Nucleation of superconductivity at a surface in a reversing magnetic field

The linearized Ginzburg–Landau operator H = −∂²/∂x² + (−i∂/∂y − A(x))² + V(x) acts in the continuum half-plane, with ∂ψ/∂x = 0 at x = 0. The field B = A′ is −1 for 0 < x < 0.5, 0 for 0.5 < x < 2.5 and 1 for x > 2.5, and A(0) = 0. V is −0.5 for 0 < x < 0.5, and otherwise 0. Enclose E, the bottom of the spectrum.

Bounds are rounded outwards (lower ones down, upper ones up), and the least values of G and the parabolas' minima are rounded down. Gaps come from the printed numbers.

Here A = −x, −0.5 and x − 3 in turn. For ψ = e^(iky)f(x), the potential for f is (A − k)² + V, with lowest level E(k).

From above, take f = 16 − x² on 0 < x < 4, and 0 elsewhere.
x | ∫f² | ∫f′² | ∫Af² | ∫A²f²
0 to 0.5 | 60803/480 | 1/6 | −12097/384 | 140687/13440
0.5 to 2.5 | 43943/120 | 62/3 | −43943/240 | 43943/480
2.5 to 4 | 8523/160 | 129/2 | −3411/640 | 23913/4480
The best k is ⟨A⟩ ≈ −0.4027, with energy 0.1563 + 0.1966 − 0.1622 − 0.1160 (the last from V), so E ≤ 0.075.

At k = −0.4, for any continuous F, expanding ∫(f′ + Ff)² ≥ 0 bounds E(k) by the least of G = F′ − F² + (A + 0.4)² + V.
x | F | G | least
0 to 0.25 | 0.48x | 0.14 − 0.8x + 0.7696x² | −0.012
0.25 to 0.5 | −0.02 + 0.56x | 0.2196 − 0.7776x + 0.6864x² | 0.002
0.5 to 0.75 | 0.24 + 0.04x | −0.0076 − 0.0192x − 0.0016x² | −0.023
0.75 to 1 | 0.24 + 0.04x | −0.0076 − 0.0192x − 0.0016x² | −0.029
1 to 1.25 | 0.2 + 0.08x | 0.05 − 0.032x − 0.0064x² | 0.000
1.25 to 1.5 | 0.2 + 0.08x | 0.05 − 0.032x − 0.0064x² | −0.013
1.5 to 1.75 | 0.2 + 0.08x | 0.05 − 0.032x − 0.0064x² | −0.026
1.75 to 2 | 0.13 + 0.12x | 0.1131 − 0.0312x − 0.0144x² | −0.007
2 to 2.25 | 0.13 + 0.12x | 0.1131 − 0.0312x − 0.0144x² | −0.030
2.25 to 2.5 | 0.04 + 0.16x | 0.1684 − 0.0128x − 0.0256x² | −0.024
2.5 to 2.75 | −0.06 + 0.2x | 6.9564 − 5.176x + 0.96x² | −0.021
2.75 to 3 | −0.06 + 0.2x | 6.9564 − 5.176x + 0.96x² | −0.018
above 3 | −2.16 + 0.9x | 2.9944 − 1.312x + 0.19x² | 0.729
The boundary term has the right sign, as F(0) = 0 ≥ 0, so E(−0.4) ≥ −0.030, against an uncertified estimate of 0.030.

Outside −3 ≤ k ≤ 2.5, |A − k| ≥ 2.5 for 0 ≤ x ≤ 2.5. Any zero of A − k then has 2.5 magnetic lengths of uniform field on each side. Cut out with Neumann ends, that oscillator starts above 0.98|B|, and the potential is higher everywhere else, so E(k) ≥ 0.98. In between, E(k) − k² is a minimum of functions linear in k, so it's concave and lies above its chords. Fine step potentials bound E(k) at each node:
k | E(k) ≥ | parabola below E back to the last node (rounded) | its minimum
−3 | 6.682 | – | –
−0.6 | 0.071 | k² + 0.8454k + 0.2183 | 0.071 at −0.6
−0.4 | 0.030 | k² + 0.7950k + 0.1880 | 0.030 at −0.4
0 | 0.175 | k² + 0.7625k + 0.1750 | 0.029 at −0.38
1.1 | 0.981 | k² − 0.3673k + 0.1750 | 0.141 at 0.18
2.5 | 0.999 | k² − 3.58714k + 3.71686 | 0.499 at 1.79
The weakest stretch, −0.4 to 0, gives E ≥ 0.029.

Finite elements at k = −0.392 give E ≤ 0.030422. Adding nodes where the bound is weakest, with each E(k) bounded to five places:
nodes | weakest k | lower | gap/max abs(B) | seconds
2 | 0.27 | −4.0 | 4.0 | 0.6
4 | −0.42 | 0.003 | 0.027 | 0.9
7 | −0.39 | 0.030368 | 5.4e-5 | 1
8 | −0.39 | 0.030399 | 2.3e-5 | 2
With 8 nodes, the parabolas stay above the unrounded upper bound outside [−0.4, −0.38], so any minimizing k lies there.

At k = −0.392, ⟨x⟩ ≈ 1.07, ⟨(A − k)²⟩ ≈ 0.0380 and E″ ≈ 1.9, and the regions hold 0.30293, 0.62983 and 0.06724 of the state (uncertified). The band dips at least 0.969 below the bulk Landau level 1.